Uncertainty principles compared for a Coulomb potential with a 1/r⁴ core in three dimensions

(a) A particle in three dimensions has H = −∇² + V with V = 2/r⁴ − 60/r (ħ²/2m = 1). E₀ is its lowest energy with angular momentum ℓ = 1. Find which inequalities for the kinetic energy T bound E₀, and how well.
(b) As in (a), with ℓ = 2.
(c) As in (a), with ℓ = 3.

Bounds are rounded outwards (lower ones down, upper ones up). Gaps and percentages come from the rounded numbers as printed.

(a) Writing ψ = rYf(r), with Y a spherical harmonic, makes f a radial function in 5 dimensions, with ∇²f = f″ + 4f′/r and weight r⁴.

The radial field r^q has divergence (q + 4)r^(q − 1), so Cauchy–Schwarz gives 4T⟨r^(2q)⟩ ≥ (q + 4)²⟨r^(q − 1)⟩². The power means ⟨r^k⟩^(1/k) grow with k.

Hardy, q = −1. T ≥ (9/4)⟨1/r²⟩, so H ≥ U = −60/r + 9/(4r²) + 2/r⁴, and
  r⁴(U + 80) = 80r⁴ − 60r³ + 9r²/4 + 2 = 80(r² − 3r/8 − 1/12)² + (13/3)(r − 15/26)² + 1/468 ≥ 0
gives E₀ ≥ −80.

Coulomb, q = 0. With s = 1/⟨1/r⟩, T ≥ 4/s², while ⟨1/r⟩ = 1/s and ⟨1/r⁴⟩ ≥ 1/s⁴. So ⟨H⟩ ≥ F = −60/s + 4/s² + 2/s⁴, and
  s⁴(F + 297/4) = 297s⁴/4 − 60s³ + 4s² + 2 = (297/4)(s² − 40s/99 − 1/12)² + (80/19)(s − 19/32)² + 217s²/5016 ≥ 0
gives E₀ ≥ −297/4 > −74.3.

Heisenberg, q = 1. With s = √⟨r²⟩, T ≥ 25/(4s²). But ⟨1/r⟩ ≥ 1/s points the wrong way for −60/r, so the minimum of −60/s + 25/(4s²) + 2/s⁴, about −67.24, is not shown to be a bound.

Upper bound. The mean energy of any trial state is at least E₀. Take f = φ = r⁶ e^(−12r), so that f′/φ = 6/r − 12. Averaging over the normalized φ², ⟨rⁿ⁺¹⟩/⟨rⁿ⟩ = (n + 17)/24, so ⟨1/r⁴⟩ = 3456/455, ⟨1/r²⟩ = 12/5 and ⟨1/r⟩ = 3/2. Then
  kinetic = ⟨144 − 144/r + 36/r²⟩ = 144 − 216 + 432/5 = 72/5
  potential = ⟨−60/r + 2/r⁴⟩ = −90 + 6912/455 = −34038/455
and E₀ ≤ 72/5 − 34038/455 = −27486/455 < −60.4.

So −74.3 ≤ E₀ ≤ −60.4, a gap of 51% of the height above the bottom of the well (27.4). Numerically (uncertified) E₀ ≈ −60.64. On the same scale the lower bounds −80.0 and −74.3 miss it by 71% and 50%, and the upper by 0.88%.

(b) Writing ψ = r²Yf(r), with Y a spherical harmonic, makes f a radial function in 7 dimensions, with ∇²f = f″ + 6f′/r and weight r⁶.

The radial field r^q has divergence (q + 6)r^(q − 1), so Cauchy–Schwarz gives 4T⟨r^(2q)⟩ ≥ (q + 6)²⟨r^(q − 1)⟩².

Hardy, q = −1. T ≥ (25/4)⟨1/r²⟩, so H ≥ U = −60/r + 25/(4r²) + 2/r⁴, and
  r⁴(U + 135/2) = 135r⁴/2 − 60r³ + 25r²/4 + 2 = (135/2)(r² − 4r/9 − 1/12)² + (25/6)(r − 3/5)² + 1/32 ≥ 0
gives E₀ ≥ −135/2 = −67.5.

Coulomb, q = 0. With s = 1/⟨1/r⟩, T ≥ 9/s², while ⟨1/r⟩ = 1/s and ⟨1/r⁴⟩ ≥ 1/s⁴. So ⟨H⟩ ≥ F = −60/s + 9/s² + 2/s⁴, and
  s⁴(F + 60) = 60s⁴ − 60s³ + 9s² + 2 = 60(s² − s/2 − 1/12)² + 4(s − 5/8)² + 1/48 ≥ 0
gives E₀ ≥ −60.

Heisenberg, q = 1. With s = √⟨r²⟩, T ≥ 49/(4s²). But ⟨1/r⟩ ≥ 1/s points the wrong way for −60/r, so the minimum of −60/s + 49/(4s²) + 2/s⁴, about −52.40, is not shown to be a bound.

Upper bound. Take f = φ = r^(9/2) e^(−10r), so that f′/φ = 9/(2r) − 10. Averaging over the normalized φ², ⟨rⁿ⁺¹⟩/⟨rⁿ⟩ = (n + 16)/20, so ⟨1/r⁴⟩ = 4000/819, ⟨1/r²⟩ = 40/21 and ⟨1/r⟩ = 4/3. Then
  kinetic = ⟨100 − 90/r + 81/(4r²)⟩ = 100 − 120 + 270/7 = 130/7
  potential = ⟨−60/r + 2/r⁴⟩ = −80 + 8000/819 = −57520/819
and E₀ ≤ 130/7 − 57520/819 = −42310/819 < −51.66.

So −60.00 ≤ E₀ ≤ −51.66, a gap of 23% of the height above the bottom of the well (36.3). Numerically (uncertified) E₀ ≈ −51.828. On the same scale the lower bounds −67.50 and −60.00 miss it by 43% and 23%, and the upper by 0.46%.

(c) Writing ψ = r³Yf(r), with Y a spherical harmonic, makes f a radial function in 9 dimensions, with ∇²f = f″ + 8f′/r and weight r⁸.

The radial field r^q has divergence (q + 8)r^(q − 1), so Cauchy–Schwarz gives 4T⟨r^(2q)⟩ ≥ (q + 8)²⟨r^(q − 1)⟩².

Hardy, q = −1. T ≥ (49/4)⟨1/r²⟩, so H ≥ U = −60/r + 49/(4r²) + 2/r⁴, and
  r⁴(U + 105/2) = 105r⁴/2 − 60r³ + 49r²/4 + 2 = (105/2)(r² − 4r/7 − 1/12)² + (27/7)(r − 35/54)² + 13/864 ≥ 0
gives E₀ ≥ −105/2 = −52.5.

Coulomb, q = 0. With s = 1/⟨1/r⟩, T ≥ 16/s², while ⟨1/r⟩ = 1/s and ⟨1/r⁴⟩ ≥ 1/s⁴. So ⟨H⟩ ≥ F = −60/s + 16/s² + 2/s⁴, and
  s⁴(F + 412/9) = 412s⁴/9 − 60s³ + 16s² + 2 = (s − 3/4)²(412s²/9 + 26s/3 + 13/4) + 11/64 ≥ 0
gives E₀ ≥ −412/9 > −45.78.

Heisenberg, q = 1. With s = √⟨r²⟩, T ≥ 81/(4s²). But ⟨1/r⟩ ≥ 1/s points the wrong way for −60/r, so the minimum of −60/s + 81/(4s²) + 2/s⁴, about −38.73, is not shown to be a bound. Numerically it lies above E₀.

Upper bound. Take f = φ = r^(5/2) e^(−15r/2), so that f′/φ = 5/(2r) − 15/2. Averaging over the normalized φ², ⟨rⁿ⁺¹⟩/⟨rⁿ⟩ = (n + 14)/15, so ⟨1/r⁴⟩ = 3375/1144, ⟨1/r²⟩ = 75/52 and ⟨1/r⟩ = 15/13. Then
  kinetic = ⟨225/4 − 75/(2r) + 25/(4r²)⟩ = 225/4 − 1125/26 + 1875/208 = 4575/208
  potential = ⟨−60/r + 2/r⁴⟩ = −900/13 + 3375/572 = −36225/572
and E₀ ≤ 4575/208 − 36225/572 = −7275/176 < −41.33.

So −45.78 ≤ E₀ ≤ −41.33, a gap of 11% of the binding energy. Numerically (uncertified) E₀ ≈ −41.408. On the same scale the lower bounds −52.50 and −45.78 miss it by 27% and 11%, and the upper by 0.19%.